Weighted clusters for the SU(4) Heisenberg model on a modulated simple cubic lattice, J = (0.5, 1, 0.2, 1)

SU(4) spins, each with four colours, sit on an infinite simple cubic lattice with a periodic pattern of couplings. Its 3D cell has three sites (A1, A2, B), and A1(1,0,0) is A1 shifted by (1,0,0) cells. Each cell's nine bonds form four symmetry classes:
class 1, J₁ = 0.5: A1–A1(1,0,0), A2–A2(1,0,0) (making chains)
class 2, J₂ = 1: B–B(1,0,0) (making chains)
class 3, J₃ = 0.2: A1–B, A1–B(0,−1,0), A2–B(0,0,1), A2–B(0,1,1) (making one-dimensional strands)
class 4, J₄ = 1: A1–A2, A1–A2(0,−1,0) (making chains)
H = Σ J Pᵢⱼ counts each bond once. Pᵢⱼ swaps two sites' colours. Bound the ground-state energy per site, e.

Bounds are rounded outwards (lower ones down, upper ones up). Unless stated otherwise, gaps and percentages come from the printed numbers.

Let p₁, p₂, p₃, p₄ be the means of ⟨P⟩ over each class. Then e = (1/3)p₁ + (1/3)p₂ + (4/15)p₃ + (2/3)p₄. The contents of Young diagrams with at most four rows show p₂ ≥ −1 on a bond, p₄ ≥ −1 on a bond, 2p₁ + 2p₄ ≥ −3 on a four-arm star (A1, A2, A1(1,0,0), A1(−1,0,0), A2(0,−1,0)) and 2p₁ + 2p₃ + 2p₄ ≥ −3 on a six-arm star (A1, A2, B, A1(1,0,0), A1(−1,0,0), A2(0,−1,0), B(0,−1,0)). Multiplying by 1/3, 1/3, 1/30 and 2/15 and summing gives e ≥ −1.1667.

Any state bounds e from above. These repeat a unit along the given cell vectors, perhaps with commuting or disjoint gates on top, so that interval arithmetic can evaluate them on the infinite lattice.
optimized unit | repeated by | e ≤
six unentangled spins | (2,0,0) (1,0,−1) (0,1,0) | 10⁻⁶
three 8-site clusters | (2,0,1) (2,−1,−1) (0,2,0) | −0.6243
three 8-site clusters joined by five 2-site gates | (2,0,1) (2,−1,−1) (0,2,0) | −0.6648

For Anderson's cluster bound, spread one cell's total couplings, 1 for p₁, 1 for p₂, 0.8 for p₃ and 2 for p₄, over the matching terms in a cluster, to make an operator W. Averaged over its symmetry copies, ⟨W⟩ = 3e in the ground state, so e ≥ λ/3 for its lowest eigenvalue λ. The weights can be tuned, and other terms added with weights that cancel over equivalent places, since neither changes that average. These are three of 16 clusters tried with tuned weights, each the best trade-off of bound and simplicity in its size range, except II, picked as a weaker contrast:
I, a class-3 bond with six of its ten neighbours: A1, B, A1(0,1,0), A2, A1(1,0,0), A1(−1,0,0), B(1,0,0), B(−1,0,0)
II, a square with four of its 16 neighbours: A1, A2, A1(0,1,0), B, A2(1,0,0), A2(−1,0,0), B(1,0,0), B(−1,0,0)
III, a class-3 bond with eight of its ten neighbours: A1, B, A1(0,1,0), A2, A2(0,−1,−1), A1(1,0,0), A1(−1,0,0), B(1,0,0), B(−1,0,0), A2(0,−1,0)

The table has certified lower bounds on e, with the number of free weights in brackets. The gap is from a row's best bound to the best trial state's energy, relative to 1.0648, that state's depth below the infinite-temperature energy 0.4.
cluster | sites | bonds by class | equal weights | tuned weights | added pair terms | added three-site terms | gap | seconds
I | 8 | 2+2+4+2 | −1.2218 | −1.1640 (3) | −1.1494 (5) | −1.1462 (12) | 45% | 1
II | 8 | 2+2+2+2 | −1.1678 | none free | −1.1439 (2) | −1.1393 (4) | 45% | 0.6
III | 10 | 2+2+5+3 | −1.1355 | −1.0347 (5) | −1.0088 (11) | not run | 32% | 6
On III, tuned weights close 21% of the gap from −1.1355 and added pair terms 5.5%.

Number the sites of III from 1 to 10. Each row's terms share its weight evenly.
for | terms | equal weight | mean in a ground state of that W | tuned weight
p₁ | 1–6, 1–7 | 1 | −0.841 | 1
p₂ | 2–8, 2–9 | 1 | −0.954 | 1
p₃ | 1–2 | 0.16 | 0.179 | 0.7
p₃ | 2–3 | 0.16 | 0.062 | 0.04
p₃ | 2–5 | 0.16 | −0.954 | 0
p₃ | 6–8, 7–9 | 0.32 | −0.154 | 0.06
p₄ | 1–4 | 2/3 | −0.264 | 0.97
p₄ | 1–10 | 2/3 | −0.964 | 0.5
p₄ | 3–4 | 2/3 | −0.945 | 0.53
Equal weights let p₄ be −0.964 on 1–10 but −0.264 on the equivalent 1–4. Tuning gives these two terms the weights 0.50 and 0.97, and both means become −0.762 in a mixture of the tuned W's lowest states. For the Young diagrams [4,2,2,2], [4,3,2,1], [5,2,2,1], [3,3,2,2], [3,3,3,1], W's lowest levels are −3.1041, −3.1041, −3.1041, −3.1040, −3.1040, and no other sector goes below the least of them. With these rounded weights, interval Cholesky factorization proves W ≥ −3.1042, so e ≥ −1.0348. The table's −1.0347 comes from a separate certificate, with the weights tuned to seven decimals.

That optimum still tells apart operators that the lattice makes equivalent. Added terms equalize the sets (a), (b) and (c) in turn, each the best of up to four tried, using five of the six further free weights.
set | added terms | mean just before its turn | weight
(a) | P on 1–8, 1–9 | 0.377 | 0.201
(a) | P on 2–6, 2–7 | −0.036 | −0.024
(a) | P on 3–8, 3–9 | −0.167 | −0.101
(a) | P on 5–8, 5–9 | −0.155 | −0.076
(b) | P on 4–6, 4–7 | −0.112 | 0.073
(b) | P on 6–10, 7–10 | −0.381 | −0.073
(c) | P on 1–3 | −0.065 | 0.1
(c) | P on 4–10 | −0.388 | −0.1
The nine earlier weights are now 1, 1, 0.47, 0.123, 0.084, 0.123, 0.848, 0.81, 0.342. With this rounding, W ≥ −3.0269, so e ≥ −1.0090, a gain of 0.0258. With unrounded weights, the three steps bring 70%, 9% and 21% of the gain. The table's −1.0088 comes from a separate certificate, with all eleven free weights tuned to seven decimals.

The best lower bound is the table's entry for III with added pair terms, whose certificate isn't printed. So −1.0088 ≤ e ≤ −0.6648, which is 0.6648 to 1.0088 below the unentangled state's 0.
uncertified mean | optimum of cluster III | best trial state | difference × coefficient in e
p₁ | −0.6413 | −0.0107 | 0.2102
p₂ | −0.9562 | −0.7843 | 0.0573
p₃ | 0.0024 | 0.2353 | 0.0621
p₄ | −0.7153 | −0.6939 | 0.0143
The last column adds up to 0.3439, which differs from cluster III's gap of 0.3440 owing to rounding.

Retuning cluster I, without added terms, at other values of J₁ gives these bounds, beside its uncertified means:
J₁ | e ≥ | p₁ | p₂ | p₃ | p₄
−0.1 | −1.0459 | 0.37 | −0.81 | −0.35 | −0.98
0.1 | −1.0384 | −0.16 | −0.82 | −0.35 | −0.99
0.3 | −1.0806 | −0.46 | −0.90 | −0.19 | −0.96
0.7 | −1.2745 | −0.87 | −0.96 | −0.04 | −0.81
0.9 | −1.3941 | −0.92 | −0.97 | −0.01 | −0.78
1.3 | −1.6447 | −0.96 | −0.98 | 0.03 | −0.75
Used as a trial state at another J₁, the original ground state has energy e + ((2/3)p₁)(J₁ − 0.5), which can't be below that row's bound. Since e ≤ −0.6648, J₁ = −0.1 gives p₁ ≤ (−1.0459 + 0.6648)/(−0.4) ≤ 0.953.